Ternary alloy on the fcc lattice: how to share the energy among clusters

The infinite fcc lattice consists of the integer points (x, y, z) with x + y + z even, with metric R² = x² + y² + z². Each site holds an atom X, Y or Z. An X or Y has the energy −μ, and a pair of them has V, labelled by its symmetry class and species. Z has no energy.

class | R² | example | pairs per site
1 | 2 | (0,0,0) to (1,1,0) | 6
3 | 6 | (0,0,0) to (2,1,1) | 12

Bound the ground-state energy per site, E₀, for (V₁_XX, V₁_YY, V₁_XY, V₃_XX, V₃_YY, V₃_XY, μ_X, μ_Y) = (3, −2, −2, 1, 1, 1, 14, 2), (6, 3, −5, 1, 1, 3, 16, 16) and (4, 1, −2, 1, 1, 1, 22, 20).

Lower bounds given as decimals are rounded down. Gaps come from the printed bounds.

With θ and P the fractions of sites and of ordered pairs that hold those species, the energy per site is E = 6V₁_XX P₁_XX + 6V₁_YY P₁_YY + 12V₁_XY P₁_XY + 12V₃_XX P₃_XX + 12V₃_YY P₃_YY + 24V₃_XY P₃_XY − μ_X θ_X − μ_Y θ_Y. If a cluster's energy ε averages to E over its symmetry images, then E₀ ≥ min ε. Equal shares divide each coefficient by the number of such terms in the cluster. Optimized shares, from a linear program, move weight between terms that are congruent under the lattice's symmetries. Consistent marginals also allow differences of congruent products that are not in H, which average to zero too. Every bound is checked exactly on all states. The clusters need not be nested, and a site's letter also stands for its value.

sites | cluster | terms in θ_X, θ_Y, P₁_XX, P₁_YY, P₁_XY, P₃_XX, P₃_YY, P₃_XY | states up to symmetry
4 | a (0,−1,−1), b (2,0,0), c (1,1,0), d (1,0,1) | 4, 4, 3, 3, 6, 3, 3, 6 | 30
5 | a (0,0,0), b (2,0,0), c (1,1,0), d (0,1,1), e (2,1,1) | 5, 5, 6, 6, 12, 2, 2, 4 | 81
7 | a (0,1,−1), b (1,2,−1), c (0,0,0), d (1,1,0), e (2,2,0), f (1,0,1), g (2,1,1) | 7, 7, 12, 12, 24, 6, 6, 12 | 276
8 | a (1,0,−1), b (0,1,−1), c (−1,−1,0), d (0,0,0), e (1,1,0), f (2,2,0), g (1,0,1), k (0,1,1) | 8, 8, 13, 13, 26, 10, 10, 20 | 1215

The 4-site cluster can be checked by hand. The table below lists its states up to symmetry, with their sums of the terms in θ_X, θ_Y, P₁_XX, P₁_YY, P₁_XY, P₃_XX, P₃_YY, P₃_XY, and their energies.
For (3, −2, −2, 1, 1, 1, 14, 2), equal shares for (θ_X, θ_Y, P₁_XX, P₁_YY, P₁_XY, P₃_XX, P₃_YY, P₃_XY) are (−7/2, −1/2, 6, −4, −4, 4, 4, 4), which gives ε₁ ≥ −33/2. Adding (11/6)(bˣ + cˣ + dˣ) − (11/2)aˣ + (17/6)(bʸ + cʸ + dʸ) − (17/2)aʸ (aˣ is 1 if a holds X, and otherwise 0), which averages to 0, gives ε₁′ ≥ −9.
For (6, 3, −5, 1, 1, 3, 16, 16), equal shares are (−4, −4, 12, 6, −10, 4, 4, 12), which gives ε₂ ≥ −26. Adding (11/3)(bˣ + cˣ + dˣ) − 11aˣ + (11/3)(bʸ + cʸ + dʸ) − 11aʸ, which averages to 0, gives ε₂′ ≥ −15.
For (4, 1, −2, 1, 1, 1, 22, 20), equal shares are (−11/2, −5, 8, 2, −4, 4, 4, 4), which gives ε₃ ≥ −43/2. Adding (13/6)(bˣ + cˣ + dˣ) − (13/2)aˣ + (7/3)(bʸ + cʸ + dʸ) − 7aʸ, which averages to 0, gives ε₃′ ≥ −44/3.

abcd | sums of its terms | 2ε₁ | 3ε₁′ | ε₂ | 3ε₂′ | 2ε₃ | 3ε₃′
ZZZZ | 0, 0, 0, 0, 0, 0, 0, 0 | 0 | 0 | 0 | 0 | 0 | 0
ZZZX | 1, 0, 0, 0, 0, 0, 0, 0 | −7 | −5 | −4 | −1 | −11 | −10
ZZZY | 0, 1, 0, 0, 0, 0, 0, 0 | −1 | 7 | −4 | −1 | −10 | −8
ZZXX | 2, 0, 1, 0, 0, 0, 0, 0 | −2 | 8 | 4 | 34 | −6 | 4
ZZXY | 1, 1, 0, 0, 1, 0, 0, 0 | −16 | −10 | −18 | −32 | −29 | −30
ZZYY | 0, 2, 0, 1, 0, 0, 0, 0 | −10 | 2 | −2 | 16 | −16 | −10
ZXXX | 3, 0, 3, 0, 0, 0, 0, 0 | 15 | 39 | 24 | 105 | 15 | 42
ZXXY | 2, 1, 1, 0, 2, 0, 0, 0 | −19 | −9 | −20 | −27 | −32 | −28
ZXYY | 1, 2, 0, 1, 2, 0, 0, 0 | −33 | −27 | −26 | −45 | −43 | −44
ZYYY | 0, 3, 0, 3, 0, 0, 0, 0 | −27 | −15 | 6 | 51 | −18 | −6
XZZZ | 1, 0, 0, 0, 0, 0, 0, 0 | −7 | −27 | −4 | −45 | −11 | −36
XZZX | 2, 0, 0, 0, 0, 1, 0, 0 | −6 | −20 | −4 | −34 | −14 | −34
XZZY | 1, 1, 0, 0, 0, 0, 0, 1 | 0 | −8 | 4 | −10 | −13 | −32
XZXX | 3, 0, 1, 0, 0, 2, 0, 0 | 7 | 5 | 8 | 13 | −1 | −8
XZXY | 2, 1, 0, 0, 1, 1, 0, 1 | −7 | −13 | −6 | −29 | −24 | −42
XZYY | 1, 2, 0, 1, 0, 0, 0, 2 | −1 | −1 | 18 | 43 | −11 | −22
XXXX | 4, 0, 3, 0, 0, 3, 0, 0 | 32 | 48 | 32 | 96 | 28 | 42
XXXY | 3, 1, 1, 0, 2, 2, 0, 1 | −2 | 0 | −4 | −12 | −19 | −28
XXYY | 2, 2, 0, 1, 2, 1, 0, 2 | −16 | −18 | −2 | −6 | −30 | −44
XYYY | 1, 3, 0, 3, 0, 0, 0, 3 | −10 | −6 | 38 | 114 | −5 | −6
YZZZ | 0, 1, 0, 0, 0, 0, 0, 0 | −1 | −27 | −4 | −45 | −10 | −36
YZZX | 1, 1, 0, 0, 0, 0, 0, 1 | 0 | −20 | 4 | −10 | −13 | −34
YZZY | 0, 2, 0, 0, 0, 0, 1, 0 | 6 | −8 | −4 | −34 | −12 | −32
YZXX | 2, 1, 1, 0, 0, 0, 0, 2 | 13 | 5 | 24 | 61 | 0 | −8
YZXY | 1, 2, 0, 0, 1, 0, 1, 1 | −1 | −13 | −6 | −29 | −23 | −42
YZYY | 0, 3, 0, 1, 0, 0, 2, 0 | 5 | −1 | 2 | −5 | −10 | −22
YXXX | 3, 1, 3, 0, 0, 0, 0, 3 | 38 | 48 | 56 | 168 | 29 | 42
YXXY | 2, 2, 1, 0, 2, 0, 1, 2 | 4 | 0 | 4 | 12 | −18 | −28
YXYY | 1, 3, 0, 1, 2, 0, 2, 1 | −10 | −18 | −10 | −30 | −29 | −44
YYYY | 0, 4, 0, 3, 0, 0, 3, 0 | −4 | −6 | 14 | 42 | −4 | −6

For (3, −2, −2, 1, 1, 1, 14, 2), take species X where 4x + z ≡ 0, 2 mod 8; species Z for 3, 7; otherwise species Y (8-site cell). Its moments (θ_X, θ_Y, P₁_XX, P₁_YY, P₁_XY, P₃_XX, P₃_YY, P₃_XY) are (1/4, 1/2, 0, 1/4, 1/6, 1/24, 5/24, 1/8), so E₀ ≤ −11/2. The table gives a lowest state of each cluster under equal shares, and its lower bounds. Gaps, in brackets, are relative to the ordering energy (a uniformly random configuration’s energy minus this one’s), −2 + 11/2 = 7/2. Consistent marginals gain nothing over optimized shares on these clusters.

sites | lowest state | equal | optimized
4 | ZXYY | −33/2 (314%) | −9 (100%)
5 | ZZYXX | −10 (129%) | −22/3 (52%)
7 | ZZXYXYY | −55/7 (67%) | −31/5 (20%)
8 | XYZYYZXY | −1593/130 (193%) | −11/2

So E₀ = −11/2. On 4 sites equal shares pick ZXYY, which, averaged over the cluster's symmetries, gives ⟨aʸ⟩ = 0 but ⟨bʸ⟩ = 2/3, although these are congruent.

For (6, 3, −5, 1, 1, 3, 16, 16), take species Y where 2x + z ≡ 0 mod 4; species X for 2; otherwise species Z (4-site cell). Its moments are (1/4, 1/4, 0, 0, 1/12, 1/12, 1/12, 0), so E₀ ≤ −11. Gaps, in brackets, are relative to the ordering energy, −2/3 + 11 = 31/3. An entry “same” repeats the bound to its left.

sites | lowest state | equal | optimized | marginals
4 | ZXYY | −26 (145%) | −15 (39%) | same
5 | ZZXYY | −98/5 (83%) | −18 (68%) | same
7 | XYYYXXY | −22 (106%) | −18 (68%) | same
8 | YYZXXZYY | −1464/65 (112%) | −115/9 (17%) | −11.797 (7.7%)

So −11.797 ≤ E₀ ≤ −11.

For (4, 1, −2, 1, 1, 1, 22, 20), take species X at (0,0,0); species Z at (0,1,1); otherwise species Y, with periods (2,0,0), (0,2,0), (0,0,2) (4-site cell). Its moments are (1/4, 1/2, 0, 1/6, 1/6, 0, 1/6, 1/6), so E₀ ≤ −25/2. Gaps, in brackets, are relative to the ordering energy, −8 + 25/2 = 9/2. Consistent marginals gain nothing over optimized shares on these clusters.

sites | lowest state | equal | optimized
4 | ZXYY | −43/2 (200%) | −44/3 (48%)
5 | ZZYXX | −84/5 (96%) | −44/3 (48%)
7 | XYYYXXY | −229/14 (86%) | −44/3 (48%)
8 | YYZXXZYY | −2303/130 (116%) | −25/2

So E₀ = −25/2.

The linear programs for the two largest clusters took 0.1 s on 7 sites and 0.5 s on 8 sites.